Ising model on the sodalite net, with J₁, J₂ and J₃

The infinite sodalite net has sites (2,1,0), (1,2,0), (2,0,1), (0,2,1), (1,0,2), (0,1,2), repeated with periods (2,2,2), (2,−2,2) and (−2,2,2), with metric R² = x² + y² + z². Each site has a spin σ = ±1, and H = Σ J σᵢσⱼ, counting each pair once, with couplings labelled by symmetry class.

class | R² | example | pairs per site
1 | 2 | (2,1,0) to (1,2,0) | 2
2 | 4 | (2,−1,0) to (2,1,0) | 1
3 | 6 | (1,2,0) to (2,0,1) | 4

Bound the ground-state energy per site, E₀, for (J₁, J₂, J₃) = (4, 1, 1), (−4, 2, 1), (10, 11, 8), (−2, 1, 1) and (−3, −1, 1).

With spatial averages C = ⟨σᵢσⱼ⟩, the energy per site is E = 2J₁C₁ + J₂C₂ + 4J₃C₃. An inequality that holds in every state of a small cluster can be averaged over all the cluster's symmetry images. That makes it a linear constraint on these moments in any configuration, periodic or not. Below, a, b, c, … are the values on a cluster's sites, in order, and brackets give the classes of their pairs. Each step adds a constraint that the last optimum violates, and minimizes E again. The steps were picked from a wider search, with the final certificate known.

For (4, 1, 1), E = 8C₁ + C₂ + 4C₃. Term by term, E ≥ −13 at the moments (C₁, C₂, C₃) = (−1, −1, −1).
On the triangle a (2,1,0), b (1,2,0), c (2,0,1) [ab, ac in class 1; bc in 3], ⟨(a+b+c)²⟩ = 3 + 4C₁ + 2C₃ ≥ 1, as the sum is odd, so L₁ = 1 + 2C₁ + C₃ ≥ 0. It was −2 at the last optimum; now linear programming gives E ≥ −5 at (−1, −1, 1).
On the right triangle a (2,−1,0), b (2,1,0), c (2,0,1) [ac, bc in 1; ab in 2], (a+b+c)² ≥ 1 gives L₂ = 1 + 2C₁ + C₂ ≥ 0. It was −2, but (0, −1, −1) still reaches −5.
On (2,−1,0), (2,1,0), (1,0,2) [ab in 2; ac, bc in 3], (a+b+c)² ≥ 1 gives L₃ = 1 + C₂ + 2C₃ ≥ 0. It was −2; now E ≥ −13/3 at (−1/3, −1/3, −1/3).
On a (2,0,−1), b (2,1,0), c (1,2,0), d (3,2,0), e (2,0,1) [ab, bc, bd, be in 1; ae, cd in 2; ac, ad, ce, de in 3], ⟨(a+b+c+d+e)²⟩ = 5 + 8C₁ + 4C₂ + 8C₃ ≥ 1, so L₄ = 1 + 2C₁ + C₂ + 2C₃ ≥ 0. It was −2/3; now E ≥ −4 at (−1/2, 0, 0).
The certificate is E + 4 = 3L₁ + (1/2)L₂ + (1/2)L₄, in which no term is negative. From above, a search of periodic cells suggests σ = −1 only at (1,0,−2), (2,0,−1), (0,2,−1), (1,−2,0), (−2,1,0), (3,2,0), (2,3,0), (2,0,1), (0,2,1), (0,−1,2), (3,0,2), (0,1,2), with periods (4,4,0), (4,0,4), (0,4,4) (24-site cell). Per cell 36 of 48, 12 of 24 and 48 of 96 pairs are antiparallel, which matches the optimum, so E₀ = −4.
Relative to the ordering energy (a uniformly random configuration’s energy minus this one’s), 4, the gap went 225%, 25%, 25%, 8.3%, 0, and dropping one constraint reopens it to 75% (L₁), 25% (L₂) or 8.3% (L₄). For general couplings the multipliers are J₁ − J₂ on L₁, (J₁ + J₂ − 4J₃)/2 on L₂ and (J₂ + 4J₃ − J₁)/2 on L₄. Varying J₂ alone, the proof holds for 0 ≤ J₂ ≤ 4. Below 0 the structure is beaten by σ = −1 only at (1,2,0), (3,2,0), (2,0,1), (0,1,2), (0,3,2), (2,0,3), with periods (4,0,0), (0,4,0), (0,0,4) (12-site cell), with moments (−1, 1, 1).

For (−4, 2, 1), E = −8C₁ + 2C₂ + 4C₃. With L₁ to L₄, E ≥ −10 at (1, −1, 0).
On the sites of L₁, (b+c−a)² ≥ 1 gives L₅ = 1 − 2C₁ + C₃ ≥ 0. It was −1; now E ≥ −6 at (1, −1, 1).
On the sites of L₂, (a+b−c)² ≥ 1 gives L₆ = 1 − 2C₁ + C₂ ≥ 0. It was −2; now E ≥ −14/3 at (1/3, −1/3, −1/3).
On the sites of L₄, ⟨(a−b+c+d+e)²⟩ = 5 − 8C₁ + 4C₂ + 8C₃ ≥ 1, so L₇ = 1 − 2C₁ + C₂ + 2C₃ ≥ 0. It was −2/3; now E ≥ −4 at (1/2, 0, 0).
The certificate is E + 4 = 2L₅ + L₆ + L₇. Take σ = −1 only where x + y + z ≡ 1, 3 mod 8 (24-site cell). Per cell 12 of 48, 12 of 24 and 48 of 96 pairs are antiparallel, which matches the optimum, so E₀ = −4.
Relative to the ordering energy, 4, the gap went 150%, 50%, 17%, 0, and dropping one constraint reopens it to 50% (L₅), 50% (L₆) or 17% (L₇). The simpler choice of σ = −1 only at (1,2,0), (0,2,1), (3,0,2), (0,1,2), (0,3,2), (0,2,3), with periods (4,0,0), (0,4,0), (0,0,4) (12-site cell) has moments (1/3, 1/3, −1/3), so the certificate's nonzero term is L₆ = 2/3, and it lies 2/3 above the lower bound.

For (10, 11, 8), E = 20C₁ + 11C₂ + 32C₃. With L₁ to L₇, E ≥ −21 at (0, 1, −1).
On (1,2,0), (2,0,1), (0,1,2) [all pairs in class 3], (a+b+c)² ≥ 1 gives L₈ = 1 + 3C₃ ≥ 0. It was −2; now E ≥ −43/3 at (0, −1/3, −1/3).
The certificate is E + 43/3 = (21/2)L₄ + (1/2)L₇ + (10/3)L₈. Take σ = −1 only at (1,2,0), (3,2,0), (2,3,0), (0,2,1), (0,1,2), (0,2,3), with periods (2,2,2), (2,−2,2), (4,0,−4) (12-site cell). Per cell 12 of 24, 8 of 12 and 32 of 48 pairs are antiparallel, which matches the optimum, so E₀ = −43/3.
Relative to the ordering energy, 43/3, the gap went 47%, 0, and dropping one constraint reopens it to 47% (L₄) or 47% (L₈). Dropping just L₇ costs nothing. As C₂ = −1/3 + (1/2)L₄ + (1/2)L₇ − (2/3)L₈, any configuration within ε of E₀ has −1/3 − (1/5)ε ≤ C₂ ≤ −1/3 + ε.

For (−2, 1, 1), E = −4C₁ + C₂ + 4C₃. With L₁ to L₈, E ≥ −7/3 at (1/3, 1/3, −1/3).
The certificate is E + 7/3 = L₅ + L₇ + (1/3)L₈. Take σ = −1 only at (1,2,0), (0,2,1), (3,0,2), (0,1,2), (0,3,2), (0,2,3), with periods (4,0,0), (0,4,0), (0,0,4) (12-site cell). Per cell 8 of 24, 4 of 12 and 32 of 48 pairs are antiparallel, which matches the optimum, so E₀ = −7/3.
Relative to the ordering energy, 7/3, dropping one constraint reopens the gap to 29% (L₅), 29% (L₇) or 29% (L₈). For general couplings the multipliers are −J₁ − J₂ on L₅, J₂ on L₇ and (J₁ − J₂ + 4J₃)/3 on L₈. Varying J₃ alone, the proof holds for J₃ ≥ 3/4. Below 3/4 the structure is beaten by σ = −1 only where x + y + z ≡ 1, 3 mod 8 (24-site cell), with moments (1/2, 0, 0).

For (−3, −1, 1), E = −6C₁ − C₂ + 4C₃. With L₁ to L₈, E ≥ −13/3 at (1/3, 1, −1/3).
The certificate is E + 13/3 = 3L₅ + (1/3)L₈ + (1 − C₂). Take σ = −1 only where y ≡ 0 mod 4 (12-site cell). Per cell 8 of 24, 0 of 12 and 32 of 48 pairs are antiparallel, which matches the optimum, so E₀ = −13/3.
Relative to the ordering energy, 13/3, dropping one constraint reopens the gap to 62% (L₅) or 15% (L₈). The simpler choice of σ = +1 everywhere has moments (1, 1, 1), so the certificate's nonzero term is L₈ = 4, and it lies (1/3)·4 = 4/3 above the lower bound.

The searches whose results were kept took 0.4 s.